Saturation field of competing exchange on the staggered dimer square lattice, J = (0.5, −1, 1)

Spins 1/2 sit on the infinite staggered dimer square lattice. Its 2D cell has two sites (A1, A2), and A2(−1,1) is A2 shifted by (−1,1) cells. Each cell's four bonds form three symmetry classes:
class 1, J₁ = 0.5: A1–A2 (making dimers)
class 2, J₂ = −1: A1–A2(−1,1) (making dimers)
class 3, J₃ = 1: A1–A2(−1,0), A1–A2(0,1) (making chains)
H = Σ J Sᵢ·Sⱼ − h Σ Sᶻᵢ counts each bond once, with ħ = 1. Bound h*, the least h at which the fully polarized state is a ground state.

Bounds are rounded outwards (lower ones down, upper ones up). Gaps come from the printed bounds.

Let p₁, p₂, p₃ average the singlet projector Π = 1/4 − S·S by class, and n average ν = 1/2 − Sᶻ. A cell's energy exceeds the polarized state's by −0.5 p₁ + p₂ − 2p₃ + 2hn. Since 0 ≤ Πᵢⱼ ≤ νᵢ + νⱼ, and the antiferromagnetic couplings sum to 2.5 at A1, h* ≤ 2.5.

Give a magnon, or one flipped spin, the amplitudes u = 1, 1 on A1, A2, changing sign with each step along the first or second axis. A bond's Π is then (Δu)²/2, and by class Σ(Δu)² is 0, 0 and 2 × 2² = 8. So h* ≥ 8/(2 × 2) = 2.

This optimized state lies below the polarized one for h under its entry, by interval arithmetic.
state | h* ≥
one magnon, with Bloch phases (120°, −120°) per cell | 2.049
A search for compact bound states of two, three or four magnons found none that beats one magnon.

Spread the coefficients of −0.5 p₁ + p₂ − 2p₃ + 2hn over a cluster to make an operator W, perhaps with added terms whose weights cancel over equivalent places. If W ≥ 0, then summing its symmetry copies shows that no state lies below the polarized one, so h* ≤ h. Here is one of 12 clusters tried with tuned weights, the best trade-off of bound and simplicity in its size range:
I, a square: A1, A2, A1(1,0), A2(0,1)
The table has the best h at which a search by Newton's method certified each, to 0.001, with the number of free weights in brackets.
cluster | sites | equal weights | tuned weights | added pair terms | added three-site terms | gap relative to 2.049 | seconds
I | 4 | 2.303 | 2.050 (1) | none free | none free | 0.049% | 0.3

At h = 2.05, number the sites of I from 1 to 4 and share out these weights evenly:
Π, class 1, total −0.5: −0.5 over 1–2
Π, class 2, total 1: 1 over 3–4
Π, class 3, total −2: −2 over 1–4, 2–3
ν, total 4.1: 2.37 over 1, 2; 1.73 over 3, 4
With 1 to 4 flipped spins, W's lowest levels are 0.00002, 0.094, 1.8, 4.1. Interval Cholesky factorization proves W ≥ 0.00002 outside the polarized state, where it vanishes, so h* ≤ 2.05.

So 2.049 ≤ h* ≤ 2.050. The two sides are only 0.001 apart.